The first gap of a non-separable two-dimensional optical lattice, without searching the zone

An atom in the infinite continuum has H = −(∂x² + 2∂y²) + V, of period 2π in each coordinate, with

V = −2 C₁ − 2.5 C₂ + 0.8 C₃
C₁ = cos x
C₂ = cos y
C₃ = cos x cos y

All quantities are dimensionless, and Eₙ(k) is the nth Bloch level. Bound Δ = min E₂(k) − max E₁(k).

Bounds are rounded outwards (lower ones down, upper ones up). Percentages and bounds on Δ come from the printed numbers.

First compare with separable potentials. For factors in [−1, 1], a product falls short of 1 by at most the sum of their shortfalls, and is at most the mean of their squares. Both bounds are exact at the origin:

−1 + cos x + cos y ≤ C₃ ≤ 1/2 + (1/4) cos 2x + (1/4) cos 2y
V ≥ V₋ = −0.8 − 1.2 cos x − 1.7 cos y
V ≤ V₊ = 0.4 − 2 cos x + 0.2 cos 2x − 2.5 cos y + 0.2 cos 2y

Their bands are sums of one-dimensional bands, whose edges are periodic or antiperiodic levels. Leaving out the constants:

axis | V₋: band 1 starts above | V₋: band 2 starts above | V₊: band 1 ends below
x | −0.506 | 0.620 | −1.003
y | −0.580 | 1.131 | −0.992

So E₁ ≤ 0.4 − 1.003 − 0.992 = −1.595 and, exciting along x, E₂ ≥ −0.8 + 0.62 − 0.58 = −0.76. That proves Δ ≥ 0.835.

Next put walls at x, y = ±π. Every Bloch state is allowed by free (Neumann) walls, and every state within hard (Dirichlet) walls obeys any Bloch condition. So at all k, E₂ is at least the second free level N₂, and E₁ at most the first hard level D₁. The box's states separate by parity. Term by term V ≥ −(2×1 + 2.5×1 + 0.8×1) = −5.3, and subdividing the cell proves V ≥ v = −3.71.

The factor cosⁿ(x/2) vanishes on the walls, and has ⟨−∂x²⟩ = n²/(8n − 4) and ⟨cos hx⟩ = n!²/[(n − h)!(n + h)!]. The product with n = 3 and 2 has kinetic energy 9/20 + 2/3, and ⟨C₁⟩ = 3/4, ⟨C₂⟩ = 2/3 and ⟨C₃⟩ = 1/2. So D₁ ≤ −1.650, which with the bound from V₋ gives Δ ≥ 0.89.

N₂ is the least of the second all-even free level and the other parities' lowest ones.

In large bases of sines and cosines, Ritz's method and a Schur complement, with V ≥ −3.71 on the omitted functions, give:

walls | first function | its energy | lowest level | second level
free | 1 | 0 | [−1.783, −1.782] | [0.403, 0.404]
free | sin(y/2) | 1.75 | [0.098, 0.099] | –
free | sin(x/2) | 1.25 | [−0.45220, −0.45219] | –
free | sin(x/2) sin(y/2) | 3.2 | [1.805, 1.806] | –
hard | cos(x/2) cos(y/2) | −1.3 | [−1.70217, −1.70216] | –

So N₂ ≥ −0.45220, from the sin(x/2) level, D₁ ≤ −1.70216, and Δ ≥ 1.24996. Conversely, E₂ ≤ −0.45219 at k = (1/2, 0) and E₁ ≥ −1.70217 at (1/2, 1/2), so Δ ≤ 1.24998. Reflected in the walls, a box's states are Bloch states, and here the walls lose nothing within the precision. Smaller bases, with at least one function for each level, fall short of that upper bound on Δ as follows.

kinetic energy up to | free functions | N₂ ≥ | D₁ ≤ | Δ ≥ | relative shortfall | time
1 | 5 | −2.90 | −1.29 | −1.61 | 229% | 9 ms
2.5 | 9 | −1.36 | −1.29 | −0.07 | 106% | 18 ms
5 | 16 | −0.509 | −1.685 | 1.176 | 5.9% | 8 ms
10 | 28 | −0.4551 | −1.6995 | 1.2444 | 0.45% | 10 ms
20 | 51 | −0.45220 | −1.70215 | 1.24995 | 0.0024% | 13 ms

Moving one pair of walls to 0 and 2π gives N₂ ≥ −1.77 and D₁ ≤ −0.411 for x; N₂ ≥ −1.716 and D₁ ≤ 0.104 for y. Each of these fails to separate the bands.